Two-electron density-matrix bounds for triplet GaB at 2.4 Å, (6e, 8o)

The bond is stretched from 2.03 to 2.4 Å. H is the Coulomb Hamiltonian of 6 electrons in the 8 natural orbitals of a ³A₂ CASSCF/cc-pVDZ solution, with 15 inner orbitals (8 a₁, 1 a₂, 3 b₁, 3 b₂) kept full. This finite model is defined by its integrals in double precision, and its lower bounds say nothing about the continuum.

Orbitals (C2v labels; main atomic weights):
1 (a₁): σ; Ga 4s 61%, B 2s 30%
2 (a₁): σ*; B 2s 54%, Ga 4s 28%
3 (b₁), 4 (b₂): π; B 2p 62%, Ga 4p 37%
5 (a₁): σ; B 2p 49%, Ga 4p 39%
6 (b₁), 7 (b₂): π*; Ga 4p 62%, B 2p 37%
8 (a₁): σ*; Ga 4p 42%, B 2p 41%

The determinant Φ with occupations |22110000⟩ and unpaired spins up lies at −1947.7233 hartree. E is H's lowest triplet eigenvalue, in millihartree (mEh) from there, and −E will be called the correlation energy. How closely does each positivity condition bound E, and what does it forbid?

Energy bounds are rounded outwards (lower ones down, upper ones up). The gaps and percentages that follow come from the printed numbers, and are rounded down where marked ≥.

⟨H⟩ is linear in the one- and two-electron density matrices (the moments), so its minimum under conditions that every state obeys is a lower bound, here certified in interval arithmetic. The minimizing moments are called the optimum. With annihilators a, occupations n = a†a and their total N, ⟨B†B⟩ ≥ 0 for any linear combination B of monomials aa (D), a†a† (Q) or a†a (G). For aaa (T1) or a†aa (T2), the three-electron terms cancel in ⟨B†B + BB†⟩ ≥ 0. With S_z = S = 1, the sum rules are ⟨X(N↑ − 4)⟩ = ⟨X(N↓ − 2)⟩ = ⟨XS₊⟩ = 0 for X = 1 or a†a. They fix 6 ↑↑, 8 ↑↓ and 1 ↓↓ electron pairs, and 6, 24 and 15 hole pairs. The 876 distinct moments fill blocks of these sizes.
operators | A₁ | A₂ | B₁ | B₂
D, Q, ΔS_z = 0 | 24 | 8 | 16 | 16
D, Q, ΔS_z = ±1 | 8 | 4 | 8 | 8
G, ΔS_z = 0 | 48 | 16 | 32 | 32
G, ΔS_z = ±1 | 24 | 8 | 16 | 16
T1, ΔS_z = ±1/2 | 64 | 48 | 56 | 56
T1, ΔS_z = ±3/2 | 12 | 16 | 14 | 14
T2, ΔS_z = ±1/2 | 224 | 144 | 184 | 184
T2, ΔS_z = ±3/2 | 64 | 48 | 56 | 56

H couples Φ by V = 86 mEh to a function with occupations |20112000⟩ that lies Δ = 408 above it, so those two alone reach about Δ/2 − √(V² + Δ²/4) = −17. Full CI (384 ³A₂ functions) gives a state Ψ with the leading weights |22110000⟩ 0.852, |20112000⟩ 0.026, |22000110⟩ 0.021, |21011100⟩ 0.018, |21101010⟩ 0.018, |11111001⟩ 0.0081 and occupations 1.949, 1.843, 0.960, 0.960, 0.119, 0.071, 0.071, 0.027. Another triplet lies only about 9.8 mEh higher, so an optimum may resemble a mixture of states more than Ψ. Ψ proves E ≤ −89.52 and is numerically exact, so a lower bound's gap to that is its own slack. Among cheaper upper bounds, CISD (85 functions) gives −80.4, CISDT (227 functions) gives −85.5 and CISDTQ (349 functions) gives −89.41, with excitations counted by orbital occupations.

In the ladder, Pauli caps each spin orbital at one electron. An eigenvalue is the least value of a condition's mean square over B with coefficients of norm 1, and the last column has those below −10⁻⁵ of the next two conditions, at each optimum.
conditions | E ≥ | gap | gap over −E | seconds | eigenvalues
D | −1654 | 1564.48 | 1748% | 0.6 | Q −1.9, G −6.3
D+Pauli | −1178 | 1088.48 | 1216% | 0.5 | Q −0.93, G −2.9
DQ | −673 | 583.48 | 652% | 0.5 | G −1.6, T1 −0.47
DG | −120.5 | 30.98 | 35% | 1 | Q −0.037, T1 −0.044
DQG | −114.6 | 25.08 | 28% | 0.8 | T1 −0.022, T2 −0.039
DQG+T1 | −106.76 | 17.24 | 19% | 1.6 | T2 −0.017
DQG+T2 | −91.55 | 2.03 | 2.3% | 9.8 | –
DQG+T1+T2 | −91.55 | 2.03 | 2.3% | 10 | –

D alone lets orbital 2 [σ*] hold 2.90 electrons, and Pauli closes 30% of the D gap.

The D+Pauli optimum violates Q, for example on orbitals 1 [σ] and 2 [σ*]. Take B₁ = a†₂↑a†₂↓ and B₂ = a†₁↑a†₁↓.
rounded mean of | Ψ | D+Pauli
B₁†B₁ = (1−n₂↑)(1−n₂↓) = 1 − n₂↑ − n₂↓ + n₂↑n₂↓ | 0.044 | 0.297
B₂†B₂ = (1−n₁↑)(1−n₁↓) = 1 − n₁↑ − n₁↓ + n₁↑n₁↓ | 0.010 | 0.128
B₁†B₂ = a₂↓a₂↑a†₁↑a†₁↓ = a†₁↑a†₁↓a₂↓a₂↑ | 0.015 | −1.078
In the last column the cross term's size exceeds the Cauchy–Schwarz limit √(0.297×0.128) = 0.195. For B = B₁ + B₂, ⟨B†B⟩ = 0.297 + 0.128 − 2×1.078 = −1.731, against 0.084 in Ψ. In all, Q closes 46% of the D+Pauli gap. Imposing this 2×2 block alone gives E ≥ −1104, or 15% of the gain from Q. All of Q on these 2 orbitals gives E ≥ −1026, or 30% of that gain.

The DQ optimum violates G, for example on orbitals 3 [π] and 6 [π*]. For B = a†₃↑a₆↑, B†B = (1−n₃↑)n₆↑ = n₆↑ − n₃↑n₆↑ has the mean 0.045 in Ψ, but −0.596 in that optimum. In all, G closes 96% of the DQ gap. Imposing this inequality alone gives E ≥ −667, or 1.1% of the gain from G. All of G on these 2 orbitals gives E ≥ −658, or 2.7% of that gain.

The DG optimum violates Q, for example on orbitals 3, 4 [π] and 6, 7 [π*]. Take B₁ = a†₆↑a†₇↑ and B₂ = a†₃↑a†₄↑.
rounded mean of | Ψ | DG
B₁†B₁ = (1−n₆↑)(1−n₇↑) = 1 − n₆↑ − n₇↑ + n₆↑n₇↑ | 0.906 | 0.913
B₂†B₂ = (1−n₃↑)(1−n₄↑) = 1 − n₃↑ − n₄↑ + n₃↑n₄↑ | 0.026 | 0.003
B₁†B₂ = a₇↑a₆↑a†₃↑a†₄↑ = a†₃↑a†₄↑a₇↑a₆↑ | −0.143 | −0.124
In the last column the cross term's size exceeds the Cauchy–Schwarz limit √(0.913×0.003) = 0.052. For B = B₁ + 5B₂, ⟨B†B⟩ = 0.913 + 25×0.003 − 10×0.124 = −0.252, against 0.126 in Ψ. In all, Q closes 19% of the DG gap. Imposing this 2×2 block alone gains next to nothing. All of Q on these 4 orbitals gains next to nothing.

The DQG optimum violates T1, for example on orbitals 1 [σ], 3, 4 [π] and 6, 7 [π*]. Take B₁ = a₄↑a₃↑a₁↓ and B₂ = a₇↑a₆↑a₁↓ (braces are anticommutators).
rounded mean of | Ψ | DQG
{B₁†, B₁} = n₁↓n₃↑n₄↑ + (1−n₁↓)(1−n₃↑)(1−n₄↑) = 1 − n₁↓ − n₃↑ − n₄↑ + n₁↓n₃↑ + n₁↓n₄↑ + n₃↑n₄↑ | 0.905 | 0.617
{B₂†, B₂} = n₁↓n₆↑n₇↑ + (1−n₁↓)(1−n₆↑)(1−n₇↑) | 0.035 | 0.012
{B₁†, B₂} = [n₁↓ + (1−n₁↓)]a†₃↑a†₄↑a₇↑a₆↑ = a†₃↑a†₄↑a₇↑a₆↑ | −0.143 | −0.127
In the last column the cross term's size exceeds the Cauchy–Schwarz limit √(0.617×0.012) = 0.086. For B = B₁ + 4B₂, ⟨B†B + BB†⟩ = 0.617 + 16×0.012 − 8×0.127 = −0.207, against 0.321 in Ψ. In all, T1 closes 31% of the DQG gap. Imposing this 2×2 block alone gives E ≥ −114.4, or 2.6% of the gain from T1. All of T1 on these 5 orbitals gives E ≥ −114.2, or 5.1% of that gain.

The DQG optimum violates T2, for example on orbitals 1 [σ] and 2 [σ*]. For B = a†₁↓a₂↑a₁↑, {B†, B} = n₁↑(1−n₁↓)n₂↑ + (1−n₁↑)n₁↓(1−n₂↑) = n₁↓ − n₁↑n₁↓ + n₁↑n₂↑ − n₁↓n₂↑ has the mean 0.007 in Ψ, but −0.007 in that optimum. In all, T2 closes 92% of the DQG gap. Imposing this inequality alone gains next to nothing. All of T2 on these 2 orbitals gains next to nothing.

The DQG+T1 optimum violates T2, for example on orbitals 3, 4 [π] and 6, 7 [π*]. Take B₁ = a†₇↓a₆↑a₄↑, B₂ = a†₇↓a₇↑a₃↑ and B₃ = a†₆↓a₇↑a₄↑.
rounded mean of | Ψ | DQG+T1
{B₁†, B₁} = n₄↑n₆↑(1−n₇↓) + (1−n₄↑)(1−n₆↑)n₇↓ = n₇↓ + n₄↑n₆↑ − n₄↑n₇↓ − n₆↑n₇↓ | 0.0364 | 0.0397
{B₂†, B₂} = n₃↑n₇↑(1−n₇↓) + (1−n₃↑)(1−n₇↑)n₇↓ | 0.0272 | 0.0213
{B₃†, B₃} = n₄↑(1−n₆↓)n₇↑ + (1−n₄↑)n₆↓(1−n₇↑) | 0.0149 | 0.0085
{B₁†, B₂} = [(1−n₇↓) + n₇↓]a†₄↑a†₆↑a₇↑a₃↑ = a†₄↑a†₆↑a₇↑a₃↑ | −0.0189 | −0.0257
{B₁†, B₃} = −[n₄↑ + (1−n₄↑)]a†₆↑a†₆↓a₇↓a₇↑ = −a†₆↑a†₆↓a₇↓a₇↑ | −0.0067 | −0.0128
{B₂†, B₃} = −[n₇↑ + (1−n₇↑)]a†₃↑a†₆↓a₇↓a₄↑ = −a†₃↑a†₆↓a₇↓a₄↑ | −0.0002 | −0.0040
For B = B₁ + B₂ + B₃, the last column gives ⟨B†B + BB†⟩ = 0.0397 + 0.0213 + 0.0085 − 2×0.0257 − 2×0.0128 − 2×0.0040 = −0.0155, against 0.0269 in Ψ. In all, T2 closes 88% of the DQG+T1 gap. Imposing this 3×3 block alone gives E ≥ −106.64, or 0.8% of the gain from T2. All of T2 on these 4 orbitals gives E ≥ −106.13, or 4.1% of that gain.

The optima's moments, here and above, are uncertified. In this selection, n with no arrow counts both spins, and S is an orbital's spin.
rounded mean of | Ψ | DQG+T1+T2 | DQG+T1 | DQG | DQ
n₁ | 1.949 | 1.942 | 1.917 | 1.902 | 1.143
n₂ | 1.843 | 1.832 | 1.802 | 1.799 | 1.039
n₃, n₄ | 0.960 | 0.943 | 0.824 | 0.830 | 0.731
n₅ | 0.119 | 0.157 | 0.433 | 0.427 | 0.723
n₆, n₇ | 0.071 | 0.077 | 0.078 | 0.081 | 0.565
n₈ | 0.027 | 0.032 | 0.045 | 0.051 | 0.503
a†₅↑a†₅↓a₂↓a₂↑ | −0.157 | −0.155 | −0.120 | −0.142 | 0.197
a†₆↑a†₆↓a₂↓a₂↑ | −0.066 | −0.066 | −0.080 | −0.086 | −0.205
a†₅↑a†₅↓a₁↓a₁↑ | −0.055 | −0.054 | −0.037 | −0.046 | −0.476
S₃·S₄ | 0.228 | 0.218 | 0.147 | 0.143 | 0.045
S₂·S₅ | −0.018 | −0.014 | −0.004 | −0.005 | −0.034

So −91.55 ≤ E ≤ −89.52. CISD provably holds at least 80.4/114.6 ≥ 70.1% of the correlation energy by DQG, and 80.4/91.55 ≥ 87.8% by DQG+T1+T2.